An off-centre donor in a flat parabolic dot and a perpendicular magnetic field

The confinement has ω_x = 0.25 and ω_y = 0.25, and B = 1 lies along z. In effective atomic units and without spin, H = ½(p + A)² + 0.03125(x − 1)² + 0.03125y² − 1/r, with A = (−½y, ½x). Enclose E, the lowest level, in the 2D continuum.

Bounds, including intermediate ones, are rounded outwards (lower ones down, upper ones up). Gaps and percentages come from the printed numbers.

Expanded, H = H₀ − 1/r with H₀ = ½p² + (5/32)r² − 0.0625x + ½L_z + 0.03125. Its normal modes have Ω⁴ − 1.125Ω² + 1/256 = 0, or Ω = 0.05902 and 1.059. So its spectrum starts at E₀ ≈ 0.5590.

By the diamagnetic inequality, 0.4975(p + A)² − 1/r ≥ −2/0.995. The rest of H is at least 0.017, so E ≥ −1.994. Giving 0.095p² to the attraction puts its level n = 1/2 at −2/0.19. Then H₀ − 0.095p² has Ω⁴ − 1.00625Ω² + 9.766e-6 = 0, or Ω = 0.003115 and 1.003; and a classical minimum of −0.475, so it's at least 0.028. Together, E ≥ −10.499. From above, the trial function e^(−λr) with n, m = 1/2, 0 has ⟨H⟩ = 0.5λ² − 2λ + 0.03125 + (15/64)/λ², and λ = 2.1 gives E ≤ −1.910.

To prove E ≥ ε, show that H − ε has no negative eigenvalue. For a share t of the kinetic energy, write H − ε = [t(p² + λ²)/2 − 1/r] + W. The bracket is diagonal in the Sturmians, which are Coulomb functions with the common exponent λ and ⟨1/r⟩ = 1. Its entries are tλn − 1, with n = radial nodes + |m| + ½, so only the first few are negative. If W ≥ 0, then W ≥ WP(PWP)⁻¹PW for any projector P (Aronszajn), and with P on a few Sturmians that leaves a finite matrix. For one function φ, with w = ⟨s, Wφ⟩ on each Sturmian s, the determinant changes sign, so that one negative eigenvalue is lifted, if ⟨φ, Wφ⟩ + Σw²/(tλn − 1) < 0. Sturmians left out of a table have w = 0.

Take t = 0.19, λ = 6 and ε = −3.4. Then H₀ − 0.095p² has Ω⁴ − 1.00625Ω² + 9.765625e-6 = 0, or Ω = 0.003115295 and 1.003115; and a classical minimum of −0.475, so it's at least 0.028115. That is at least ε + tλ²/2 = 0.02, so W ≥ 0. For the single Sturmian φ with n, m = 1/2, 0, which L_z annihilates,
  Wφ = [2.43/r − 14.56875 + (5/32)r² − 0.0625x]φ.
The table has each operator's element between s and φ at λ = 1. By scaling, w is their sum with the weights −14.56875/6 ≈ −2.4281, 0.15625/6³ ≈ 7.2338e-4 and −0.0625/6² ≈ −0.0017361, plus 2.43 for s = φ.
s (n, m) | overlap | r² | x | w | tλn − 1 | w²/(tλn − 1)
1/2, 0 | 1/2 | 3/4 | 0 | 1.216 | −0.43 | −3.439
3/2, 0 | −1/2 | −9/4 | 0 | 1.212 | 0.71 | 2.069
3/2, 1 | 0 | 0 | 3√2/8 | −9.207e-4 | 0.71 | 1.2e-6
3/2, −1 | 0 | 0 | 3√2/8 | −9.207e-4 | 0.71 | 1.2e-6
5/2, 0 | 0 | 9/4 | 0 | 0.001628 | 1.85 | 1.4e-6
5/2, 1 | 0 | 0 | −√6/8 | 5.316e-4 | 1.85 | 1.5e-7
5/2, −1 | 0 | 0 | −√6/8 | 5.316e-4 | 1.85 | 1.5e-7
7/2, 0 | 0 | −3/4 | 0 | −5.425e-4 | 2.99 | 9.8e-8
The last column and ⟨φ, Wφ⟩ = 1.216 add up to −0.15 < 0. That lifts the bracket's only negative entry, so E ≥ −3.4.

A mixture φ = Σ c·s does better, at t = 0.18, λ = 5 and ε = −1.99. Then H₀ − 0.09p² has Ω⁴ − 1.0125Ω² + 3.90625e-5 = 0, or Ω = 0.00621142 and 1.00621; and a classical minimum of −0.225, so it's at least 0.28121. That covers ε + tλ²/2 = 0.26. With ⟨X⟩ for ⟨s, Xφ⟩ at λ = 5,
  w = ⟨s, Wφ⟩ = 4.1·n·c − 10.47875⟨1⟩ + 0.15625⟨r²⟩ − 0.0625⟨x⟩, as L_z annihilates φ.
s (n, m) | c | ⟨1⟩ | ⟨r²⟩ | ⟨x⟩ | w | tλn − 1 | w²/(tλn − 1)
1/2, 0 | 20 | 2.700 | 0.2820 | 0 | 12.75 | −0.55 | −295.6
3/2, 0 | −7 | −4.500 | −1.158 | 0 | 3.923 | 0.35 | 43.97
3/2, 1 | 0 | 0 | 0 | 0.9970 | −0.06231 | 0.35 | 0.011
3/2, −1 | 0 | 0 | 0 | 0.9970 | −0.06231 | 0.35 | 0.011
5/2, 0 | 2 | 2.400 | 1.902 | 0 | −4.352 | 1.25 | 15.15
5/2, 1 | 0 | 0 | 0 | −1.2125 | 0.07578 | 1.25 | 0.0046
5/2, −1 | 0 | 0 | 0 | −1.2125 | 0.07578 | 1.25 | 0.0046
7/2, 0 | 0 | −0.6000 | −1.578 | 0 | 6.041 | 2.15 | 16.97
7/2, 1 | 0 | 0 | 0 | 0.6235 | −0.03897 | 2.15 | 7.1e-4
7/2, −1 | 0 | 0 | 0 | 0.6235 | −0.03897 | 2.15 | 7.1e-4
9/2, 0 | 0 | 0 | 0.6720 | 0 | 0.1050 | 3.05 | 0.0036
9/2, 1 | 0 | 0 | 0 | −0.13416 | 0.008385 | 3.05 | 2.3e-5
9/2, −1 | 0 | 0 | 0 | −0.13416 | 0.008385 | 3.05 | 2.3e-5
11/2, 0 | 0 | 0 | −0.1200 | 0 | −0.01875 | 3.95 | 8.9e-5
Here Σ cw = 218.8 and the last column sums to −219.5. Their total is negative, so E ≥ −1.99.

Now P takes all Sturmians with n ≤ N. The upper bound is Rayleigh–Ritz's in the same shells, with its own λ, and both are checked in interval arithmetic.
N | functions | λ | t | lower | upper | gap/binding | seconds, given λ
1/2 | 1 | 6 | 0.19 | −3.4 | −1.91 | 0.60 | 0.01
3/2 | 4 | 2.5 | 0.194 | −1.9183 | −1.91342 | 0.0020 | 0.02
5/2 | 9 | 2 | 0.19 | −1.91394 | −1.913468 | 1.9e-4 | 0.01
9/2 | 25 | 2 | 0.19 | −1.9134969 | −1.91348995 | 2.8e-6 | 0.01
13/2 | 49 | 3 | 0.19 | −1.91349043 | −1.91349031 | 4.9e-8 | 0.02
With E₀ ≈ 0.559016994, the binding energy obeys 2.47250730 ≤ E₀ − E ≤ 2.47250743, and relative gaps use its lower end. The earlier lower bounds fall short of the best upper one by 3.3% (diamagnetic inequality), 347% (shared kinetic energy), 60% (one-function projection) and 3.1% (mixture).

Perturbation theory from −2 adds 23/256 at first order, and −0.003791 (|m| = 0) and −3.204e-4 (|m| = 1) at second order. Its total, −1.914268, is below the best lower bound by 0.031% of the binding energy.

The best Ritz function's moments (uncertified), with the first trial's in brackets, are ⟨1/r⟩ ≈ 4.10 (4.20), ⟨x²⟩ ≈ 0.170 (0.170), ⟨y²⟩ ≈ 0.170 (0.170), ⟨x⟩ ≈ 0.00846 (0) and ⟨L_z⟩ ≈ −4.65e-5 (0). The weights of abs(m) = 0, 1 and 2 are 0.99987, 1.2e-4 and 2.9e-8.

Varying B:
B | E₀ | binding at least | at most
0.35 | 0.3052 | 2.2570 | 2.2571
0.7 | 0.4301 | 2.3656 | 2.3657
1 | 0.5590 | 2.4725 | 2.4726
1.4 | 0.7433 | 2.6172 | 2.6173

The lowest level of H + gx is concave in g, and its slope is the mean ⟨x⟩. So the chords between lower bounds at ±g and E ≤ −1.91349031 enclose that mean.
g | lower at g | lower at −g | mean ≥ | ≤
0.02 | −1.91334832 | −1.91368682 | 0.0070 | 0.0099
0.002 | −1.91347378 | −1.91350763 | 0.00826 | 0.00866
0.0002 | −1.91348874 | −1.91349213 | 0.0078 | 0.0091